OHe⁹⁺ at a bond length of 0.8: a lower bound from the local energy, built term by term

An electron moves around two fixed nuclei on the z axis: A, of charge 8, at z = −0.4, and B, of charge 2, at z = 0.4. Its distances are a from A and b from B. E is the ground-state energy. In atomic units, without the constant Coulomb energy between A and B,
  H = −∇²/2 + V, with V = −8/a − 2/b.
A large variational calculation gives E ≈ −34.5061 (computed), and the continuum starts at 0. The task is to prove a lower bound without a basis set.

Use the prolate spheroidal coordinates λ = 5(a + b)/4 and μ = 5(a − b)/4, and let p = λ² − μ², so that λ ≥ 1, −1 ≤ μ ≤ 1 and V = 15μ/p − 25λ/p. The lowest state is unique and has no nodes, so it is a function of λ and μ. With Δ = ∇²,
  |∇λ|² = 25(λ² − 1)/(4p), |∇μ|² = 25(1 − μ²)/(4p), ∇λ·∇μ = 0, Δλ = 25λ/(2p), Δμ = −25μ/(2p).

The local energy of φ = exp(−S) is
  W = Hφ/φ = V + ΔS/2 − |∇S|²/2.
For any state ψ of this form, integration by parts gives ⟨ψ|H − W|ψ⟩ = ∫|∇ψ − ψ∇φ/φ|²/2 ≥ 0, so E ≥ inf W (Barta's inequality). Here S must be finite inside the region. It may have cusps, but no kink across a surface, which would add a delta function to W. W is concave in the coefficients of S, so optimizing them is a convex problem with one constraint for each configuration, and only a few constraints are active. Adding a multiple of f to S changes W at the rate Δf/2 − ∇S·∇f. It can raise the best bound by at most its coefficient times the sum of these rates, weighted by the active constraints' Lagrange multipliers. Limits are for ε → 0⁺. Where W diverges, the constraint is that its leading coefficient is not negative, and the rates are those of that coefficient. The rates use the printed coefficients. Multipliers and optimized values are only computed. The multipliers add up to 1, apart from those where W diverges, and negligible ones are left out. “Proved” means that W ≥ the bound, with its denominators cleared, was verified rigorously for all configurations by Bernstein subdivision. Proved bounds are rounded down, and the gaps and their percentages come from the bounds and E as printed.

Start with S = αλ + βμ, for which
  W = −25α²(λ² − 1)/(8p) − 25β²(1 − μ²)/(8p) + 25(α − 4)λ/(4p) + 5(12 − 5β)μ/(4p).
With β = 2.4 and α = 4, E ≥ −50 is proved, which leaves a gap of 15 to the computed E.
At the optimum, the active constraints are:
  (1) λ = 1.5, μ = 1 (on the axis, 0.20 from B): W = −25α²/8 + 15α/2 − 5β − 18, multiplier 1
  (2) λ = 1, μ = ε − 1 (at A): εW → 25α/8 + 25β/8 − 20, multiplier 3.6
  (3) λ = 1 + ε, μ = 1 (at B): εW → 25α/8 − 25β/8 − 5, multiplier 2
Constraint (1) lies on μ = 1, where
  W = −25α²/8 + 5(12 − 5β)/(4(λ² − 1)) + 25(α − 4)λ/(4(λ² − 1)).

Each new term comes from a scan of simple ones, with constants sized from the variational wave function. Every candidate in turn is added, with all the coefficients roughly optimized, and one is picked by how much of the gap it closes, with a penalty for a long Δf. The other candidates shown are sampled afterwards, favouring those that gain, but leaving out any that beat it or nearly tie. Pairs of the candidates shown are tried too, though some may be skipped. A pair is kept only if it looks clearly better than those tried that include the term picked and have no tiny coefficient. The search also tries dropping a term that it added earlier, or changing any constant in it. These tries are reported only when they are adopted.

Round 1. About 45 candidates are tried for a term γf, including these:
  f = 1/(1.5 − μ), Δf = (50(1 − μ²)/(1.5 − μ)³ − 50μ/(1.5 − μ)²)/(4p).
  f = μ/λ, Δf = −25(μ/λ³ + μ/λ)/(2p).
  f = μ²/(2 + μ²), Δf = 25(2 − 9μ² + μ⁴)/((2 + μ²)³(λ² − μ²)).
  f = μ⁴/λ², Δf = 75(2μ²/λ² − μ⁴/λ⁴ − 3μ⁴/λ²)/(2p).
With all the coefficients optimized again:
  f | rates at (1), (2), (3) | weighted sum | best γ | bound
  1/(1.5 − μ) | −20, 0.5, −13 | −44 | −0.57 | −34.59
  μ/λ | 6.3, 6.3, −6.3 | 16 | no gain (meaning under about 1% of what is left to gain)
  μ²/(2 + μ²) | −2.2, −1.4, −1.4 | −10 | −1.7 | −35.18
  μ⁴/λ² | 5.2, −19, −19 | −100 | −0.29 | −38.60
Keep 1/(1.5 − μ), so that S = αλ + βμ + γ/(1.5 − μ).
With γ = −0.57, β = 3.275 and α = 3.225, E ≥ −34.591 is proved, which leaves a gap of 0.085.
At the optimum, the active constraints are:
  (1) λ = 1.167, μ = −0.68 (0.19 from A): multiplier 0.7
  (2) λ = 1.17, μ = −1 (on the axis, 0.068 from A): multiplier 0.3
Constraint (2) lies on μ = −1, where
  W = −25α²/8 + (25β + 4γ − 60)/(4(λ² − 1)) + 25(α − 4)λ/(4(λ² − 1)).

Round 2. About 35 candidates are tried for a term δf, including these:
  f = μ/(0.5 + λ), Δf = (−50μ/(0.5 + λ) − 50λμ/(0.5 + λ)² + 50μ(λ² − 1)/(0.5 + λ)³)/(4p).
  f = μ/λ.
  f = μ⁴/λ².
  f = μ³, Δf = 75(μ − 2μ³)/(2p).
  f = ln(1 + λ), Δf = 25/(4(λ² − μ²)).
With all the coefficients optimized again:
  f | rates at (1), (2) | weighted sum | best δ | bound
  μ/(0.5 + λ) | −4.6, 8.7 | −0.61 | −0.036 | −34.575
  μ/λ | −7.1, 10 | −2.0 | −0.016 | −34.568
  μ⁴/λ² | 15, −39 | −1.2 | no gain
  μ³ | −17.4, 50.8 | 3.1 | 0.00053 | −34.588
  ln(1 + λ) | −0.27, −0.82 | −0.44 | −0.21 | −34.510
Keep ln(1 + λ), so that S = αλ + βμ + γ/(1.5 − μ) + δ ln(1 + λ).
With δ = −0.2064, γ = −0.57, β = 3.2714 and α = 3.3231, E ≥ −34.5102 is proved, which leaves a gap of 0.0041.

In all, S = 3.3231λ + 3.2714μ − 0.57/(1.5 − μ) − 0.2064 ln(1 + λ)
gives E ≥ −34.5102. The gap is 0.026% of the first one, and 0.012% of the binding energy.